BH₃⁷⁺ as a trapezoid: a lower bound from the local energy, built term by term

An electron moves around these fixed nuclei, with positions (x, y, z) in bohr:
  1: charge 5 at (−0.01, 0.011, 0)
  2: charge 1 at (−0.01, −0.689, 0)
  3: charge 1 at (0.599, 0.361, 0)
  4: charge 1 at (0.599, −1.039, 0)
E is the ground-state energy. In atomic units, without the constant repulsion between the nuclei, H = −∇²/2 + V, where V is the sum over the nuclei of −(charge)/(distance from the nucleus). Write Δ for ∇².
A variational calculation with many Gaussians gives E ≈ −16.195 (computed). The task is to prove a lower bound without a basis set.

Terms that are alike share a coefficient, and are written as sums:
  Σ is over all the nuclei
  Σ_A is over nucleus 1
  Σ_B is over nucleus 2
  Σ_C is over nucleus 3
  Σ_D is over nucleus 4
  Σ_K is over the pair (1, 2), 0.70 apart
  Σ_L is over the pair (1, 3), 0.70 apart
  Σ_N is over the pair (3, 4), 1.4 apart
Inside a sum, a is the electron's distance from the first nucleus and b from the second. So |∇a| = 1 and Δa = 2/a, and c = ∇a·∇b is the cosine of the angle between the directions to the two nuclei. Also r² = x² + y² + z².

The local energy of φ = exp(−S) is
  W = Hφ/φ = V + ΔS/2 − |∇S|²/2.
For any state ψ, integration by parts gives ⟨ψ|H − W|ψ⟩ = ∫|∇ψ − ψ∇φ/φ|²/2 ≥ 0, so E ≥ inf W (Barta's inequality). Here S must be finite inside the region. It may have cusps, but no kink across a surface, which would add a delta function to W. W is concave in the coefficients of S, so optimizing them is a convex problem with one constraint for each configuration, and only a few constraints are active. Adding a multiple of f to S changes W at the rate Δf/2 − ∇S·∇f. It can raise the best bound by at most its coefficient times the sum of these rates, weighted by the active constraints' Lagrange multipliers. Limits are for ε → 0⁺. Where W diverges, the constraint is that its leading coefficient is not negative, and the rates are those of that coefficient. The rates use the printed coefficients. Multipliers and optimized values are only computed. The multipliers add up to 1, apart from those where W diverges, and negligible ones are left out. “Proved” means that W ≥ the bound was verified for all configurations by interval arithmetic on boxes, with 1/r as a coordinate far away, and with each pole bounded through its coefficient. Proved bounds are rounded down, and the gaps and their percentages come from the bounds and E as printed.

Start with S = α Σ_A(a) + β Σ_B(a) + γ Σ_C(a) + δ Σ_D(a), a product of orbitals on all the nuclei. W's poles at the nuclei must not be negative, so α ≥ 5, β ≥ 1, γ ≥ 1 and δ ≥ 1. But far away all the ∇a are parallel, so |∇S|² tends to at least 64, and the best bound is only −32. S needs each cusp only near its own nucleus.

Each new term comes from a scan of simple ones, with additive constants sized from the variational calculation. Every candidate in turn is added, with all the coefficients roughly optimized, and one is picked by how close its bound comes to the computed E, with a penalty for a long formula. The other candidates shown are sampled afterwards, favouring those that gain, but leaving out any that beat it or nearly tie. Pairs of the candidates shown are tried too, though some may be skipped. A pair is kept only if it looks clearly better than those tried that include the term picked and have no tiny coefficient. The search also tries dropping a term that it added earlier, or changing any additive constant in it. These tries are reported only when they are adopted.

Round 1. About 390 candidates are tried for a term ηf, including these:
  f = ln(30 Σ_A(exp(−2.5a)) + Σ_B(exp(−2.5a)) + Σ_C(exp(−2.5a)) + Σ_D(exp(−2.5a))).
  f = x²y²/(0.2 + r²)², Δf = 2x²/(0.2 + r²)² + 2y²/(0.2 + r²)² − 44x²y²/(0.2 + r²)³ + 24r²x²y²/(0.2 + r²)⁴.
  f = Σ_K(a/(0.3 + b)), Δf = Σ_K(2/(a(0.3 + b)) − 2a/(b(0.3 + b)²) − 2c/(0.3 + b)² + 2a/(0.3 + b)³).
  f = 1/Σ(a), for which, with m for the sum, ∇m = Σ((1)∇a), Δm = Σ(2/a) and Δf = 2|∇m|²/m³ − Δm/m².
  f = Σ_L(1/(a² + b²)), Δf = Σ_L(−12/(a² + b²)² + 8a²/(a² + b²)³ + 8b²/(a² + b²)³ + 16abc/(a² + b²)³).
  f = ln(Σ(a)), for which, with m for the sum, ∇m = Σ((1)∇a), Δm = Σ(2/a) and Δf = Δm/m − |∇m|²/m².
With all the coefficients optimized again:
  f | best η | bound
  ln(30 Σ_A(exp(−2.5a)) + Σ_B(exp(−2.5a)) + Σ_C(exp(−2.5a)) + Σ_D(exp(−2.5a))) | −2.7 | −16.37
  x²y²/(0.2 + r²)² | no gain (meaning under about 1% of what is left to gain)
  Σ_K(a/(0.3 + b)) | −0.33 | −23.34
  1/Σ(a) | −3.4 | −27.97
  Σ_L(1/(a² + b²)) | no gain
  ln(Σ(a)) | 2.3 | −28.04
Keep ln(30 Σ_A(exp(−2.5a)) + Σ_B(exp(−2.5a)) + Σ_C(exp(−2.5a)) + Σ_D(exp(−2.5a))), so that S = α Σ_A(a) + β Σ_B(a) + γ Σ_C(a) + δ Σ_D(a) + η ln(30 Σ_A(exp(−2.5a)) + Σ_B(exp(−2.5a)) + Σ_C(exp(−2.5a)) + Σ_D(exp(−2.5a))).
With η = −2.7, δ = 0.05, γ = 0.04, β = 0.022 and α = −1.63, E ≥ −16.382 is proved, which leaves a gap of 0.19 to the computed E.
At the optimum, the active constraints are:
  (1) (−0.12, 0.09, 0), 0.14 from nucleus 1: multiplier 0.47
  (2) (0.32, −0.1, 0), 0.35 from nucleus 1: multiplier 0.4
  (3) (−0.1, −0.31, 0), 0.33 from nucleus 1: multiplier 0.13

Round 2. About 390 candidates are tried for a term ζf, including these:
  f = Σ_K(1/(a + b)), Δf = Σ_K(−2/(a(a + b)²) − 2/(b(a + b)²) + 4(1 + c)/(a + b)³).
  f = Σ_K(ln(a² + b²)), Δf = Σ_K(12/(a² + b²) − 4a²/(a² + b²)² − 4b²/(a² + b²)² − 8abc/(a² + b²)²).
  f = x/√(0.05 + r²), Δf = 3r²x/((0.05 + r²)²√(0.05 + r²)) − 5x/((0.05 + r²)√(0.05 + r²)).
  f = xy/(0.2 + r²)², Δf = 24r²xy/(0.2 + r²)⁴ − 28xy/(0.2 + r²)³.
  f = ln(Σ_A(exp(−4a)) + 5 Σ_B(exp(−4a)) + Σ_C(exp(−4a)) + Σ_D(exp(−4a))).
One more from the sample is left out, because its weighted sum of rates is unreliable.
With all the coefficients optimized again:
  f | rates at (1), (2), (3) | weighted sum | best ζ | bound
  Σ_K(1/(a + b)) | 4.4, 3.5, −8.7 | 2.3 | 0.026 | −16.328
  Σ_K(ln(a² + b²)) | −5.5, −1.5, 22 | −0.33 | no gain
  x/√(0.05 + r²) | 23, −11, 3.7 | 6.9 | 0.018 | −16.310
  xy/(0.2 + r²)² | 24, 13, −14 | 15 | 0.0026 | −16.353
  ln(Σ_A(exp(−4a)) + 5 Σ_B(exp(−4a)) + Σ_C(exp(−4a)) + Σ_D(exp(−4a))) | −1.9, 5.3, −14 | −0.59 | no gain
Keep x/√(0.05 + r²), so that S = α Σ_A(a) + β Σ_B(a) + γ Σ_C(a) + δ Σ_D(a) + η ln(30 Σ_A(exp(−2.5a)) + Σ_B(exp(−2.5a)) + Σ_C(exp(−2.5a)) + Σ_D(exp(−2.5a))) + ζx/√(0.05 + r²).
With ζ = 0.018, η = −2.5, δ = 0.06, γ = 0.113, β = 0.06 and α = −1.163, E ≥ −16.312 is proved, which leaves a gap of 0.12.
At the optimum, the active constraints are:
  (1) (−0.06, −0.31, 0.28), 0.43 from nucleus 1: multiplier 0.38
  (2) (−0.01, 0.12, 0), 0.11 from nucleus 1: multiplier 0.37
  (3) (0.11, −0.15, 0.28), 0.34 from nucleus 1: multiplier 0.25

Round 3. About 390 candidates are tried for a term κf, including these:
  f = Σ_K(ln(0.05 + (a − b)²)), Δf = Σ_K(4(a − b)/(a(0.05 + (a − b)²)) − 4(a − b)/(b(0.05 + (a − b)²)) + 4(1 − c)/(0.05 + (a − b)²) + 8(a − b)²(c − 1)/(0.05 + (a − b)²)²).
  f = ln(Σ(exp(−4a))), for which, with m for the sum, ∇m = Σ((−4 exp(−4a))∇a), Δm = Σ((16 − 8/a) exp(−4a)) and Δf = Δm/m − |∇m|²/m².
  f = ln(Σ_A(exp(−2.5a)) + 0.03 Σ_B(exp(−2.5a)) + Σ_C(exp(−2.5a)) + Σ_D(exp(−2.5a))).
  f = Σ_K(a/(1 + b)), Δf = Σ_K(2/(a(1 + b)) − 2a/(b(1 + b)²) − 2c/(1 + b)² + 2a/(1 + b)³).
With all the coefficients optimized again:
  f | rates at (1), (2), (3) | weighted sum | best κ | bound
  Σ_K(ln(0.05 + (a − b)²)) | 52, −21, 12 | 15 | no gain
  ln(Σ(exp(−4a))) | 5.56, −12.3, 7.99 | −0.44 | no gain
  ln(Σ_A(exp(−2.5a)) + 0.03 Σ_B(exp(−2.5a)) + Σ_C(exp(−2.5a)) + Σ_D(exp(−2.5a))) | 5.7, −7.7, 4.4 | 0.42 | 0.063 | −16.282
  Σ_K(a/(1 + b)) | −2.0, 2.1, −1.4 | −0.33 | −0.30 | −16.262
Keep Σ_K(a/(1 + b)), so that S = α Σ_A(a) + β Σ_B(a) + γ Σ_C(a) + δ Σ_D(a) + η ln(30 Σ_A(exp(−2.5a)) + Σ_B(exp(−2.5a)) + Σ_C(exp(−2.5a)) + Σ_D(exp(−2.5a))) + ζx/√(0.05 + r²) + κ Σ_K(a/(1 + b)).
With κ = −0.3, ζ = 0.014, η = −2.34, δ = 0.09, γ = 0.09, β = 0.01 and α = −0.5929, E ≥ −16.265 is proved, which leaves a gap of 0.070.
At the optimum, the active constraints are:
  (1) (0.011, −0.005, 0.209), 0.21 from nucleus 1: multiplier 0.83
  (2) (−0.09, 0.26, 0), 0.26 from nucleus 1: multiplier 0.07
  (3) (−0.16, −0.2, 0), 0.26 from nucleus 1: multiplier 0.04
  (4) (0.68, 0.46, 0), 0.13 from nucleus 3: multiplier 0.04
  (5) (−0.05, 0.02, 0), 0.041 from nucleus 1: multiplier 0.02

Round 4. About 390 candidates are tried for a term νf, including these:
  f = ln(Σ_A(exp(−6a)) + Σ_B(exp(−6a)) + Σ_C(exp(−6a)) + 30 Σ_D(exp(−6a))).
  f = Σ_L(ln(0.2 + (a − b)²)), Δf = Σ_L(4(a − b)/(a(0.2 + (a − b)²)) − 4(a − b)/(b(0.2 + (a − b)²)) + 4(1 − c)/(0.2 + (a − b)²) + 8(a − b)²(c − 1)/(0.2 + (a − b)²)²).
  f = ln(Σ_A(exp(−10a)) + 30 Σ_B(exp(−10a)) + Σ_C(exp(−10a)) + Σ_D(exp(−10a))).
  f = ln(Σ_A(exp(−6a)) + 10 Σ_B(exp(−6a)) + Σ_C(exp(−6a)) + Σ_D(exp(−6a))).
  f = Σ_L(ln(a + b)), Δf = Σ_L(2/(a(a + b)) + 2/(b(a + b)) − 2(1 + c)/(a + b)²).
  f = ln(Σ(1/(1 + a))), for which, with m for the sum, ∇m = Σ((−1/(1 + a)²)∇a), Δm = Σ(2/(1 + a)³ − 2/(a(1 + a)²)) and Δf = Δm/m − |∇m|²/m².
  f = 1/(0.05 + r²), Δf = 8r²/(0.05 + r²)³ − 6/(0.05 + r²)².
With all the coefficients optimized again:
  f | rates at (1), (2), (3), (4), (5) | weighted sum | best ν | bound
  ln(Σ_A(exp(−6a)) + Σ_B(exp(−6a)) + Σ_C(exp(−6a)) + 30 Σ_D(exp(−6a))) | 5.2, 9.9, 9.4, −15, −110 | 2.6 | 0.0054 | −16.254
  Σ_L(ln(0.2 + (a − b)²)) | 0.39, 4.2, −5.4, −14, −45 | −1.1 | −0.0046 | −16.259
  ln(Σ_A(exp(−10a)) + 30 Σ_B(exp(−10a)) + Σ_C(exp(−10a)) + Σ_D(exp(−10a))) | 13, 15, 2.9, −27, −180 | 7.3 | 0.0011 | −16.258
  ln(Σ_A(exp(−6a)) + 10 Σ_B(exp(−6a)) + Σ_C(exp(−6a)) + Σ_D(exp(−6a))) | 7.5, 11, −5.0, −15, −93 | 4.3 | 0.0028 | −16.255
  Σ_L(ln(a + b)) | −1.6, −2.2, −5.3, −3.6, 19 | −1.5 | −0.018 | −16.245
  ln(Σ(1/(1 + a))) | 0.35, 1.3, 0.018, 0.40, −6.0 | 0.28 | 0.064 | −16.253
  1/(0.05 + r²) | 110, 140, 130, 18, −800 | 91 | 0.00020 | −16.250
Keep Σ_L(ln(a + b)), so that S = α Σ_A(a) + β Σ_B(a) + γ Σ_C(a) + δ Σ_D(a) + η ln(30 Σ_A(exp(−2.5a)) + Σ_B(exp(−2.5a)) + Σ_C(exp(−2.5a)) + Σ_D(exp(−2.5a))) + ζx/√(0.05 + r²) + κ Σ_K(a/(1 + b)) + ν Σ_L(ln(a + b)).
With ν = −0.018, κ = −0.3, ζ = 0.012, η = −2.35, δ = 0.07, γ = 0.108, β = 0.026 and α = −0.595, E ≥ −16.248 is proved, which leaves a gap of 0.053.
At the optimum, the active constraints are:
  (1) (0.26, 0.1, 0.3), 0.41 from nucleus 1: multiplier 0.354
  (2) (−0.26, −0.19, 0), 0.32 from nucleus 1: multiplier 0.34
  (3) (0.09, 0.02, 0.22), 0.24 from nucleus 1: multiplier 0.18
  (4) (0.14, −0.02, 0.07), 0.17 from nucleus 1: multiplier 0.07
  (5) (−0.03, 0.02, 0), 0.022 from nucleus 1: multiplier 0.05
  (6) (0.68, 0.46, 0), 0.13 from nucleus 3: multiplier 0.006

Round 5. About 390 candidates are tried for a term τf, including these:
  f = Σ_N(ln(0.2 + (a − b)²)), Δf = Σ_N(4(a − b)/(a(0.2 + (a − b)²)) − 4(a − b)/(b(0.2 + (a − b)²)) + 4(1 − c)/(0.2 + (a − b)²) + 8(a − b)²(c − 1)/(0.2 + (a − b)²)²).
  f = Σ_K((a − b)⁴), Δf = Σ_K(8(a − b)³/a − 8(a − b)³/b + 24(1 − c)(a − b)²).
  f = Σ_N(ln(0.02 + (a − b)²)), Δf = Σ_N(4(a − b)/(a(0.02 + (a − b)²)) − 4(a − b)/(b(0.02 + (a − b)²)) + 4(1 − c)/(0.02 + (a − b)²) + 8(a − b)²(c − 1)/(0.02 + (a − b)²)²).
  f = Σ_L((a − b)²), Δf = Σ_L(12 − 4a/b − 4b/a − 4c).
With all the coefficients optimized again:
  f | rates at (1), (2), (3), (4), (5), (6) | weighted sum | best τ | bound
  Σ_N(ln(0.2 + (a − b)²)) | −6.7, 11, −3.2, −2.8, −4.4, −7.3 | 0.33 | 0.0062 | −16.244
  Σ_K((a − b)⁴) | 1.2, 1.1, 2.2, 3.1, −50, 0.25 | −1.1 | −0.0031 | −16.243
  Σ_N(ln(0.02 + (a − b)²)) | −11.3, 19.7, −9.59, −10.7, −12.0, −8.06 | −0.43 | no gain
  Σ_L((a − b)²) | 3.3, −3.0, 4.1, 5.7, −58, −9.3 | −1.7 | −0.016 | −16.234
Keep Σ_L((a − b)²), so that S = α Σ_A(a) + β Σ_B(a) + γ Σ_C(a) + δ Σ_D(a) + η ln(30 Σ_A(exp(−2.5a)) + Σ_B(exp(−2.5a)) + Σ_C(exp(−2.5a)) + Σ_D(exp(−2.5a))) + ζx/√(0.05 + r²) + κ Σ_K(a/(1 + b)) + ν Σ_L(ln(a + b)) + τ Σ_L((a − b)²).
With τ = −0.016, ν = −0.03, κ = −0.4, ζ = 0.006, η = −2.29, δ = 0.06, γ = 0.123, β = 0.0243 and α = −0.392, E ≥ −16.236 is proved, which leaves a gap of 0.041.

In all, S = −0.392 Σ_A(a) + 0.0243 Σ_B(a) + 0.123 Σ_C(a) + 0.06 Σ_D(a) − 2.29 ln(30 Σ_A(exp(−2.5a)) + Σ_B(exp(−2.5a)) + Σ_C(exp(−2.5a)) + Σ_D(exp(−2.5a))) + 0.006x/√(0.05 + r²) − 0.4 Σ_K(a/(1 + b)) − 0.03 Σ_L(ln(a + b)) − 0.016 Σ_L((a − b)²)
gives E ≥ −16.236. The gap is 0.25% of the binding energy, −E.